LiBe⁶⁺ at a bond length of 0.5: from a local energy fitted at a few configurations to a proof

An electron moves around two fixed nuclei on the z axis: A, of charge 4, at z = −0.25, and B, of charge 3, at z = 0.25. Its distances are a from A and b from B. E is the ground-state energy. In atomic units, without the constant Coulomb energy between A and B,
  H = −∇²/2 + V, with V = −4/a − 3/b.
A large variational calculation gives E ≈ −14.61515 (computed), and the continuum starts at 0. The task is to prove a lower bound without a basis set.

Use the prolate spheroidal coordinates λ = 2(a + b) and μ = 2(a − b), and let p = λ² − μ², so that λ ≥ 1, −1 ≤ μ ≤ 1 and V = 4μ/p − 28λ/p. The lowest state is unique and has no nodes, so it is a function of λ and μ. With Δ = ∇²,
  |∇λ|² = 16(λ² − 1)/p, |∇μ|² = 16(1 − μ²)/p, ∇λ·∇μ = 0, Δλ = 32λ/p, Δμ = −32μ/p.

The local energy of φ = exp(−S) is
  W = Hφ/φ = V + ΔS/2 − |∇S|²/2.
For any state ψ of this form, integration by parts gives ⟨ψ|H − W|ψ⟩ = ∫|∇ψ − ψ∇φ/φ|²/2 ≥ 0, so E ≥ inf W (Barta's inequality). Here S must be finite inside the region. It may have cusps, but no kink across a surface, which would add a delta function to W. It is easy to choose the coefficients that maximize the lowest W on a sample of configurations, but that proves nothing, since the optimum tends to push W down wherever it is not sampled. So minimize W numerically to find a counterexample, a simple configuration where W is lower, add it to the sample, and optimize again. The coefficients are rounded one at a time, optimizing the rest again. Rounding can lower W a little. The final bound is a round number just below inf W, and its gap to E comes from the printed numbers. Where W can diverge, the constraint is that its leading coefficient is not negative. Limits are for ε → 0⁺.

Take S = αλ + βμ + γ ln(4 − μ) + δλ/(2 + λ), for which
  W = 4(4α − 7)λ/p + 4(1 − 4β)μ/p + 16δλ/(p(2 + λ)) − 16δ(λ² − 1)/(p(2 + λ)²) − 16δλ²/(p(2 + λ)²) + 16δλ(λ² − 1)/(p(2 + λ)³) + 16γμ/(p(4 − μ)) − 8γ(1 − μ²)/(p(4 − μ)²) − 8(α + δ/(2 + λ) − δλ/(2 + λ)²)²(λ² − 1)/p − 8(1 − μ²)(β − γ/(4 − μ))²/p.
The last two terms of S were picked by scanning about 25 simple ones, with constants sized from the variational wave function. That scan already optimized S over all configurations, and proved E ≥ −14.83 with
  S = 1.327λ + 2.805μ + 10 ln(4 − μ) − 0.52λ/(2 + λ).
Here the coefficients are found again from a sample, and the known optimum's gap to E sets how finely to round, and when to stop.

Begin with a sample of typical configurations, drawn at random from the variational wave function and moved to the nearest points of a coarse grid:
  λ = 1.5, μ = 0 (in the midplane): W ≈ −18.7 + 10.7α − 0.222γ + 1.33δ − (2.11α + 0.344δ)² − (1.89β − 0.471γ)²
  λ = 2, μ = −0.5 (0.38 from A): W ≈ −15.47 + 8.533α + 2.133β − 0.5531γ + 0.6667δ − (2.53α + 0.3162δ)² − (1.265β − 0.2811γ)²
  λ = 4, μ = 1 (on the axis, 0.75 from B): W = −8α² − 8αδ/9 − 2δ²/81 + 64α/15 − 16β/15 + 16γ/45 + 4δ/45 − 7.2
  λ = 1.5, μ = −0.5 (0.25 from A): W ≈ −22 + 12α + 4β − 1.037γ + 1.493δ − (2.236α + 0.3651δ)² − (1.732β − 0.3849γ)²
  λ = 1.5, μ = 0.5 (0.25 from B): W ≈ −20 + 12α − 4β + 0.898γ + 1.493δ − (2.236α + 0.3651δ)² − (1.732β − 0.4949γ)²

Round 1. The best coefficients for the sample are about δ = −3.9, γ = −6.7, β = −1.45 and α = 1.357, and the lowest W in it is then −13.00. That is above the computed E, so W must be lower somewhere else.
A counterexample is λ = 1 + ε, μ = 1 (at B), where
  εW → 8α − 8β + 8γ/3 + 16δ/9 − 12.
With these coefficients that is −14, so W → −∞. Add it to the sample.

Round 2. The best coefficients for the sample are about δ = −3.9, γ = 11.5, β = 2.999 and α = 1.5324, and the lowest W in it is then −13.97. That is above the computed E, so W must be lower somewhere else.
A counterexample is λ = 1, μ = ε − 1 (at A), where
  εW → 8α + 8β − 8γ/5 + 16δ/9 − 16.
With these coefficients that is −5.1, so W → −∞. Add it to the sample.

Round 3. The best coefficients for the sample are about δ = −1.12, γ = 11.5, β = 3.165 and α = 1.384, and the lowest W in it is then −14.66.
A counterexample is λ = 1, μ = −0.98 (between A and B, 0.0050 from A), where
  W ≈ −806.061 + 404.04α + 395.96β − 79.8325γ + 89.7868δ − (2.82843β − 0.567957γ)².
With these coefficients that is −18.15. Add it to the sample.

Round 4. The best coefficients for the sample are about δ = −1.1, γ = 11.5, β = 3.17 and α = 1.3835, and the lowest W in it is then −14.68.
A counterexample is λ = 1, μ = −0.9 (between A and B, 0.025 from A), where
  W ≈ −166.32 + 84.211α + 75.789β − 15.8γ + 18.713δ − (2.8284β − 0.57723γ)².
With these coefficients that is −17.27. Add it to the sample.

Round 5. The best coefficients for the sample are about δ = −0.85, γ = 11.2, β = 3.09 and α = 1.3706, and the lowest W in it is then −14.75.
A counterexample is λ = 1, μ = 0.5 (between A and B, 0.13 from B), where
  W = −8β² + 32βγ/7 − 32γ²/49 + 64α/3 − 32β/3 + 352γ/147 + 128δ/27 − 104/3.
With these coefficients that is −15.69. Add it to the sample.

Round 6. The best coefficients for the sample are about δ = −0.59, γ = 9.6, β = 2.714 and α = 1.344, and the lowest W in it is then −14.78.
A counterexample is λ = 3, μ = −1 (on the axis, 0.50 from A), where
  W ≈ −11 + 6α + 2β − 0.4γ + 0.224δ − (2.8284α + 0.22627δ)².
With these coefficients that is −14.93. Add it to the sample.

Round 7. The best coefficients for the sample are about δ = −0.53, γ = 10.1, β = 2.82 and α = 1.329, and the lowest W in it is then −14.79.
A counterexample is λ = 1, μ = −0.8 (between A and B, 0.050 from A), where
  W = −8β² + 10βγ/3 − 25γ²/72 + 400α/9 + 320β/9 − 1675γ/216 + 800δ/81 − 260/3.
With these coefficients that is −14.99. Add it to the sample.

Round 8. The best coefficients for the sample are about δ = −0.46, γ = 9.8, β = 2.748 and α = 1.321, and the lowest W in it is then −14.80.
A counterexample is λ = 1.3, μ = −0.9 (0.10 from A), where
  W ≈ −45.45 + 23.64α + 16.36β − 3.411γ + 3.643δ − (2.505α + 0.46δ)² − (1.314β − 0.2682γ)².
With these coefficients that is −14.93. Add it to the sample.

Round 9. The best coefficients for the sample are about δ = −0.5, γ = 10, β = 2.798 and α = 1.327, and the lowest W in it is then −14.80.
A counterexample is λ = 2, μ = −0.8 (0.30 from A), where
  W ≈ −17.62 + 9.524α + 3.81β − 0.8309γ + 0.744δ − (2.673α + 0.3341δ)² − (0.9258β − 0.1929γ)².
With these coefficients that is −14.86. Add it to the sample.

Round 10. The best coefficients for the sample are about δ = −0.52, γ = 9.5, β = 2.694 and α = 1.327, and the lowest W in it is then −14.81.
A counterexample is λ = 1, μ = 0.6 (between A and B, 0.10 from B), where
  W ≈ −40 + 25α − 15β + 3.72γ + 5.56δ − (2.83β − 0.832γ)².
With these coefficients that is −14.87. Add it to the sample.

Round 11. The best coefficients for the sample are about δ = −0.52, γ = 9.7, β = 2.738 and α = 1.327, and the lowest W in it is then −14.81.
A counterexample is λ = 1, μ = 0.55 (between A and B, 0.11 from B), where
  W ≈ −36.9892 + 22.9391α − 12.6165β + 2.98483γ + 5.09757δ − (2.82843β − 0.819834γ)².
With these coefficients that is −14.834. Add it to the sample.

Round 12. The best coefficients for the sample are about δ = −0.52, γ = 9.9, β = 2.782 and α = 1.3271, and the lowest W in it is then −14.82.
No configuration is much lower now. With S = 1.3271λ + 2.782μ + 9.9 ln(4 − μ) − 0.52λ/(2 + λ), the inequality W ≥ −14.83, with its denominators cleared, was verified rigorously for all configurations by Bernstein subdivision. That proves E ≥ −14.83, which leaves a gap of 0.21 to the computed E. This bound is the same as the one that the scan had already proved. Without rounding, the lowest W in the sample could reach −14.81 (computed). So no coefficients can give more than about that, and the rest of the gap needs more terms.